Binary alloy on the square lattice, with V₁, V₂, V₃ and Y

The infinite square lattice consists of the integer points (x, y), with metric R² = x² + y². Each site has an occupation n = 0 or 1, and H = Σ V nᵢnⱼ + Σ Y nᵢnⱼnₖnₗ, counting each pair once, with couplings labelled by symmetry class. A solute atom has n = 1, and a host atom n = 0. Y acts on every image of the square (0,0), (1,0), (0,1), (1,1) (1 per site).

class | R² | example | pairs per site
1 | 1 | (0,0) to (1,0) | 2
2 | 2 | (0,0) to (1,1) | 2
3 | 4 | (0,0) to (2,0) | 2

Bound the least energy per site E₀ at each concentration θ from 0 to 1, for (V₁, V₂, V₃, Y) = (8, 2, 3, 2), (4, 1, 1, −1), (6, 3, 1, −1), (20, 7, 1, −3), (5, 1, 1, 1), (6, 6, 3, 1), (6, 3, 1, 1) and (8, 2, 2, −3).

With spatial averages θ = ⟨n⟩, P = ⟨nᵢnⱼ⟩ and U = ⟨nᵢnⱼnₖnₗ⟩, the energy per site is E = 2V₁P₁ + 2V₂P₂ + 2V₃P₃ + YU. An inequality that holds in every state of a small cluster can be averaged over all the cluster's symmetry images. That makes it a linear constraint on these moments in any configuration, periodic or not. Below, a, b, c, … are the values on a cluster's sites, in order, and brackets give the classes of their pairs. Coexisting domains of two structures attain the chord between their points (θ, E). Kanamori's method proves a chord to be E₀ by writing E minus the chord as a sum of nonnegative terms.

For (8, 2, 3, 2), E = 16P₁ + 4P₂ + 6P₃ + 2U. A search of periodic cells suggests these structures, with moments (θ, P₁, P₂, P₃, U):
I: the pure host; (0, 0, 0, 0, 0); E = 0
II: solute atoms only where 2x − y ≡ 0 mod 5 (5-site √5×√5 cell); (1/5, 0, 0, 0, 0); E = 0
III: solute atoms only where x − y ≡ 0 mod 3 (3-site cell); (1/3, 0, 1/6, 0, 0); E = 2/3
IV: solute atoms only where 2x + y ≡ 0, 1 mod 4 (4-site cell); (1/2, 1/8, 1/4, 1/4, 0); E = 9/2
V: host atoms only where x − y ≡ 0 mod 3 (3-site cell); (2/3, 1/3, 1/2, 1/3, 0); E = 28/3
VI: host atoms only where 2x − y ≡ 0 mod 5 (5-site √5×√5 cell); (4/5, 3/5, 3/5, 3/5, 1/5); E = 16
VII: the pure solute; (1, 1, 1, 1, 1); E = 28

Chord I–II is exact, as E = 16P₁ + 4P₂ + 6P₃ + 2U ≥ 0.
On the centred square a (0,−1), b (−1,0), c (0,0), d (1,0), e (0,1) [ac, bc, cd, ce in class 1; ab, ad, be, de in 2; ae, bd in 3], the integer N = a+b+c+d+e has ⟨N⟩ = 5θ and ⟨N²⟩ = 5θ + 8P₁ + 8P₂ + 4P₃, so (N−1)(N−2) ≥ 0 gives L₁ = 1 − 5θ + 4P₁ + 4P₂ + 2P₃ ≥ 0.
Chord II–III is exact, as E − (5θ − 1) = L₁ + 12P₁ + 4P₃ + 2U ≥ 0.
On the straight row a (0,0), b (1,0), c (2,0) [ab, bc in 1; ac in 3], (a+b+c−1)(a+b+c−2) ≥ 0 gives L₂ = 1 − 3θ + 2P₁ + P₃ ≥ 0.
On the sites of L₁, N = a+b+2c+d+e has ⟨N⟩ = 6θ and ⟨N²⟩ = 8θ + 16P₁ + 8P₂ + 4P₃, so (N−2)(N−3) ≥ 0 gives L₃ = 3 − 11θ + 8P₁ + 4P₂ + 2P₃ ≥ 0.
Chord III–IV is exact, as E − (23θ − 7) = 4L₂ + L₃ + 2U ≥ 0.
On the sites of L₁, N = a+b+2c+d+e has ⟨N⟩ = 6θ and ⟨N²⟩ = 8θ + 16P₁ + 8P₂ + 4P₃, so (N−3)(N−4) ≥ 0 gives L₄ = 6 − 17θ + 8P₁ + 4P₂ + 2P₃ ≥ 0.
Chord IV–V is exact, as E − (29θ − 10) = 4L₂ + L₄ + 2U ≥ 0.
On (0,0), (2,0) [in class 3], L₅ = ⟨(1−a)(1−b)⟩ = 1 − 2θ + P₃ ≥ 0.
On (0,0), (1,0) [in class 1], L₆ = ⟨(1−a)(1−b)⟩ = 1 − 2θ + P₁ ≥ 0.
On the square a (0,0), b (1,0), c (0,1), d (1,1), add these lines, whose means follow the arrows:
  2(a + b + c + d) → 8θ
  −(ab + ac + bd + cd) → −4P₁
  −4(ad + bc) → −8P₂
  4abcd → 4U
Over 2⁴ states the least sum is 0, so L₇ = 2θ − P₁ − 2P₂ + U ≥ 0.
On the sites of L₁, N = a+b+c+d+e has ⟨N⟩ = 5θ and ⟨N²⟩ = 5θ + 8P₁ + 8P₂ + 4P₃, so (N−3)(N−4) ≥ 0 gives L₈ = 6 − 15θ + 4P₁ + 4P₂ + 2P₃ ≥ 0.
Chord V–VI is exact, as E − (50θ − 24) = 2L₅ + 10L₆ + 2L₇ + 2L₈ ≥ 0.
On (0,0), (1,1) [in class 2], L₉ = ⟨(1−a)(1−b)⟩ = 1 − 2θ + P₂ ≥ 0.
Chord VI–VII is exact, as E − (60θ − 32) = 6L₅ + 18L₆ + 2L₇ + 8L₉ ≥ 0.

The formation energies E − 28θ are −28/5 (II), −26/3 (III), −19/2 (IV), −28/3 (V) and −32/5 (VI). A linear program at fixed θ also bounds E₀, starting from the range that the one-site moment leaves each term alone (Fréchet's inequalities). The table gives its bound at the θ of II, III, IV, V and VI as larger clusters are admitted, and the worst gap there, relative to the 212/81 by which V beats a random arrangement with the same θ, which has E = 968/81.

θ | 1/5 | 1/3 | 1/2 | 2/3 | 4/5 | gap
each term alone (Fréchet) | 0 | 0 | 0 | 26/3 | 16 | 172%
plus L on ≤ 3 sites | 0 | 0 | 3 | 26/3 | 16 | 57%
plus L on ≤ 4 sites | 0 | 0 | 3 | 26/3 | 16 | 57%
plus L on ≤ 5 sites | 0 | 2/3 | 9/2 | 28/3 | 16 | 0

For (4, 1, 1, −1), E = 8P₁ + 2P₂ + 2P₃ − U. The candidates are:
I: θ = 0, E = 0
II: θ = 1/5, E = 0
III: θ = 1/3, E = 1/3
VIII: solute atoms only where x + y ≡ 0 mod 2 (2-site √2×√2 cell); (1/2, 0, 1/2, 1/2, 0); E = 2
V: θ = 2/3, E = 13/3
VII: θ = 1, E = 11

On the sites of L₇, add:
  ab + ac + bd + cd → 4P₁
  −4abcd → −4U
Over 2⁴ states the least sum is 0, so L₁₀ = P₁ − U ≥ 0.
Chord I–II is exact, as E = L₁₀ + 7P₁ + 2P₂ + 2P₃ ≥ 0.
Chord II–III is exact, as E − ((5/2)θ − 1/2) = (1/2)L₁ + L₁₀ + 5P₁ + P₃ ≥ 0.
On the sites of L₇, add:
  −(a + b + c + d) → −4θ
  ab + ac + bd + cd → 4P₁
  ad + bc → 2P₂
  −3abcd → −3U
Over 2⁴ states the least sum is −1, so L₁₁ = 1 − 4θ + 4P₁ + 2P₂ − 3U ≥ 0.
Chord III–VIII is exact, as E − (10θ − 3) = 2L₂ + L₁₁ + 2U ≥ 0.
On the square a (0,0), b (1,0), c (0,1), d (1,1) [ab, ac, bd, cd in 1; ad, bc in 2; abcd in U], L₁₂ = ⟨a(1−b)(1−c)(1−d) + (1−a)(1−c)(1−d) + (1−a)(1−b)(1−d) + (1−a)(1−b)(1−c)⟩ = 3 − 8θ + 4P₁ + 2P₂ − U ≥ 0.
Chord VIII–V is exact, as E − (14θ − 5) = 2L₂ + L₁₂ ≥ 0.
Chord V–VII is exact, as E − (20θ − 9) = 2L₅ + 4L₆ + L₁₂ ≥ 0.
The formation energies E − 11θ are −11/5 (II), −10/3 (III), −7/2 (VIII) and −3 (V).

For (6, 3, 1, −1), E = 12P₁ + 6P₂ + 2P₃ − U. The candidates are:
I: θ = 0, E = 0
II: θ = 1/5, E = 0
IX: solute atoms only where 2x + y ≡ 0 mod 4 (4-site cell); (1/4, 0, 0, 1/8, 0); E = 1/4
III: θ = 1/3, E = 1
IV: θ = 1/2, E = 7/2
V: θ = 2/3, E = 23/3
VI: θ = 4/5, E = 59/5
VII: θ = 1, E = 19

Chord I–II is exact, as E = L₁₀ + 11P₁ + 6P₂ + 2P₃ ≥ 0.
Chord II–IX is exact, as E − (5θ − 1) = L₁ + L₁₀ + 7P₁ + 2P₂ ≥ 0.
Chord IX–III is exact, as E − (9θ − 2) = L₁ + L₁₁ + 4P₁ + 2U ≥ 0.
Chord III–IV is exact, as E − (15θ − 4) = L₃ + L₁₁ + 2U ≥ 0.
Chord IV–V is exact, as E − (25θ − 9) = L₄ + L₁₂ ≥ 0.
Chord V–VI is exact, as E − (31θ − 13) = 4L₆ + L₈ + L₁₂ ≥ 0.
Chord VI–VII is exact, as E − (36θ − 17) = 2L₅ + 8L₆ + 4L₉ + L₁₂ ≥ 0.
The formation energies E − 19θ are −19/5 (II), −9/2 (IX), −16/3 (III), −6 (IV), −5 (V) and −17/5 (VI).

For (20, 7, 1, −3), E = 40P₁ + 14P₂ + 2P₃ − 3U. The candidates are:
I: θ = 0, E = 0
II: θ = 1/5, E = 0
IX: θ = 1/4, E = 1/4
III: θ = 1/3, E = 7/3
VIII: θ = 1/2, E = 8
V: θ = 2/3, E = 21
X: host atoms only where 2x + y ≡ 0 mod 4 (4-site cell); (3/4, 1/2, 1/2, 5/8, 0); E = 113/4
VI: θ = 4/5, E = 33
VII: θ = 1, E = 53

Chord I–II is exact, as E = 3L₁₀ + 37P₁ + 14P₂ + 2P₃ ≥ 0.
Chord II–IX is exact, as E − (5θ − 1) = L₁ + 3L₁₀ + 33P₁ + 10P₂ ≥ 0.
Chord IX–III is exact, as E − (25θ − 6) = L₁ + 5L₁₁ + 16P₁ + 12U ≥ 0.
Chord III–VIII is exact, as E − (34θ − 9) = 2L₂ + 7L₁₁ + 8P₁ + 18U ≥ 0.
Chord VIII–V is exact, as E − (78θ − 31) = 2L₂ + 8L₆ + 7L₁₂ + 4U ≥ 0.
Chord V–X is exact, as E − (87θ − 37) = 16L₆ + L₈ + 5L₁₂ + 2U ≥ 0.
Chord X–VI is exact, as E − (95θ − 43) = 24L₆ + L₈ + 4L₉ + 3L₁₂ ≥ 0.
Chord VI–VII is exact, as E − (100θ − 47) = 2L₅ + 28L₆ + 8L₉ + 3L₁₂ ≥ 0.
The formation energies E − 53θ are −53/5 (II), −13 (IX), −46/3 (III), −37/2 (VIII), −43/3 (V), −23/2 (X) and −47/5 (VI). At θ = 1/2 the linear program's bound, with Fréchet's inequalities always kept, drops from 8 to 15/2 without L₂. No other single L matters there.

For (5, 1, 1, 1), E = 10P₁ + 2P₂ + 2P₃ + U. The candidates are:
I: θ = 0, E = 0
II: θ = 1/5, E = 0
III: θ = 1/3, E = 1/3
VIII: θ = 1/2, E = 2
V: θ = 2/3, E = 5
VI: θ = 4/5, E = 43/5
VII: θ = 1, E = 15

Chord I–II is exact, as E = 10P₁ + 2P₂ + 2P₃ + U ≥ 0.
Chord II–III is exact, as E − ((5/2)θ − 1/2) = (1/2)L₁ + 8P₁ + P₃ + U ≥ 0.
Chord III–VIII is exact, as E − (10θ − 3) = 2L₂ + L₁₁ + 2P₁ + 4U ≥ 0.
Chord VIII–V is exact, as E − (18θ − 7) = 2L₂ + 2L₆ + L₁₂ + 2U ≥ 0.
Chord V–VI is exact, as E − (27θ − 13) = 7L₆ + L₇ + L₈ ≥ 0.
Chord VI–VII is exact, as E − (32θ − 17) = 2L₅ + 11L₆ + L₇ + 4L₉ ≥ 0.
The formation energies E − 15θ are −3 (II), −14/3 (III), −11/2 (VIII), −5 (V) and −17/5 (VI). At θ = 1/2 the linear program's bound drops from 2 to 3/2 without L₂. No other single L matters there.

For (6, 6, 3, 1), E = 12P₁ + 12P₂ + 6P₃ + U. The candidates are:
I: θ = 0, E = 0
II: θ = 1/5, E = 0
XI: solute atoms only where 2x − y ≡ 0, 1 mod 5 (5-site √5×√5 cell); (2/5, 1/10, 1/10, 1/10, 0); E = 3
XII: host atoms only where 2x − y ≡ 0, 2 mod 5 (5-site √5×√5 cell); (3/5, 3/10, 3/10, 3/10, 0); E = 9
X: θ = 3/4, E = 63/4
VI: θ = 4/5, E = 91/5
VII: θ = 1, E = 31

Chord I–II is exact, as E = 12P₁ + 12P₂ + 6P₃ + U ≥ 0.
Chord II–XI is exact, as E − (15θ − 3) = 3L₁ + U ≥ 0.
On the sites of L₁, N = a+b+c+d+e has ⟨N⟩ = 5θ and ⟨N²⟩ = 5θ + 8P₁ + 8P₂ + 4P₃, so (N−2)(N−3) ≥ 0 gives L₁₃ = 3 − 10θ + 4P₁ + 4P₂ + 2P₃ ≥ 0.
Chord XI–XII is exact, as E − (30θ − 9) = 3L₁₃ + U ≥ 0.
Chord XII–X is exact, as E − (45θ − 18) = 3L₈ + U ≥ 0.
Chord X–VI is exact, as E − (49θ − 21) = L₆ + L₇ + 3L₈ + 2L₉ ≥ 0.
Chord VI–VII is exact, as E − (64θ − 33) = 6L₅ + 13L₆ + L₇ + 14L₉ ≥ 0.
The formation energies E − 31θ are −31/5 (II), −47/5 (XI), −48/5 (XII), −15/2 (X) and −33/5 (VI).

For (6, 3, 1, 1), E = 12P₁ + 6P₂ + 2P₃ + U. The candidates are:
I: θ = 0, E = 0
II: θ = 1/5, E = 0
IX: θ = 1/4, E = 1/4
III: θ = 1/3, E = 1
IV: θ = 1/2, E = 7/2
V: θ = 2/3, E = 23/3
X: θ = 3/4, E = 41/4
VI: θ = 4/5, E = 61/5
VII: θ = 1, E = 21

Chord I–II is exact, as E = 12P₁ + 6P₂ + 2P₃ + U ≥ 0.
Chord II–IX is exact, as E − (5θ − 1) = L₁ + 8P₁ + 2P₂ + U ≥ 0.
Chord IX–III is exact, as E − (9θ − 2) = L₁ + L₁₁ + 4P₁ + 4U ≥ 0.
Chord III–IV is exact, as E − (15θ − 4) = L₃ + L₁₁ + 4U ≥ 0.
Chord IV–V is exact, as E − (25θ − 9) = L₄ + L₁₂ + 2U ≥ 0.
Chord V–X is exact, as E − (31θ − 13) = 4L₆ + L₈ + L₁₂ + 2U ≥ 0.
Chord X–VI is exact, as E − (39θ − 19) = 9L₆ + L₇ + L₈ + 4L₉ ≥ 0.
Chord VI–VII is exact, as E − (44θ − 23) = 2L₅ + 13L₆ + L₇ + 8L₉ ≥ 0.
The formation energies E − 21θ are −21/5 (II), −5 (IX), −6 (III), −7 (IV), −19/3 (V), −11/2 (X) and −23/5 (VI).

For (8, 2, 2, −3), E = 16P₁ + 4P₂ + 4P₃ − 3U. The candidates are:
I: θ = 0, E = 0
II: θ = 1/5, E = 0
III: θ = 1/3, E = 2/3
VIII: θ = 1/2, E = 4
XIII: host atoms only at (0,0), (2,0), (1,1), (1,2), with periods (3,0), (0,3) (9-site 3×3 cell); (5/9, 2/9, 1/3, 2/9, 1/9); E = 49/9
V: θ = 2/3, E = 26/3
VII: θ = 1, E = 21

Chord I–II is exact, as E = 3L₁₀ + 13P₁ + 4P₂ + 4P₃ ≥ 0.
Chord II–III is exact, as E − (5θ − 1) = L₁ + 3L₁₀ + 9P₁ + 2P₃ ≥ 0.
Chord III–VIII is exact, as E − (20θ − 6) = 4L₂ + 2L₁₁ + 3U ≥ 0.
Chord VIII–XIII is exact, as E − (26θ − 9) = 4L₂ + (1/2)L₁₁ + (3/2)L₁₂ ≥ 0.
On a (0,0), b (1,0), c (2,0), d (0,1), e (1,1), f (2,1), add:
  −(b + e) − 2(a + c + d + f) → −10θ
  ab + ad + bc + cf + de + ef → 6P₁
  ac + df → 2P₃
  −(abde + bcef) → −2U
Over 2⁶ states the least sum is −4, so L₁₄ = 2 − 5θ + 3P₁ + P₃ − U ≥ 0.
On a (0,0), b (1,0), c (2,0), d (0,1), e (1,1), f (2,1), g (0,2), k (2,2), add:
  −2(g + k) − 3(a + b + c + d + e + f) → −22θ
  2(ad + cf) + ab + bc + be + de + dg + ef + fk → 11P₁
  ae + bd + bf + ce → 4P₂
  ag + ck + gk → 3P₃
  −(abde + bcef) → −2U
Over 2⁸ states the least sum is −8, so L₁₅ = 8 − 22θ + 11P₁ + 4P₂ + 3P₃ − 2U ≥ 0.
Chord XIII–V is exact, as E − (29θ − 32/3) = 2L₂ + (4/3)L₁₂ + L₁₄ + (1/3)L₁₅ ≥ 0.
Chord V–VII is exact, as E − (37θ − 16) = 3L₅ + 5L₆ + 2L₁₂ + L₁₄ ≥ 0.
The formation energies E − 21θ are −21/5 (II), −19/3 (III), −13/2 (VIII), −56/9 (XIII) and −16/3 (V).

The searches whose results were kept took 0.7 s.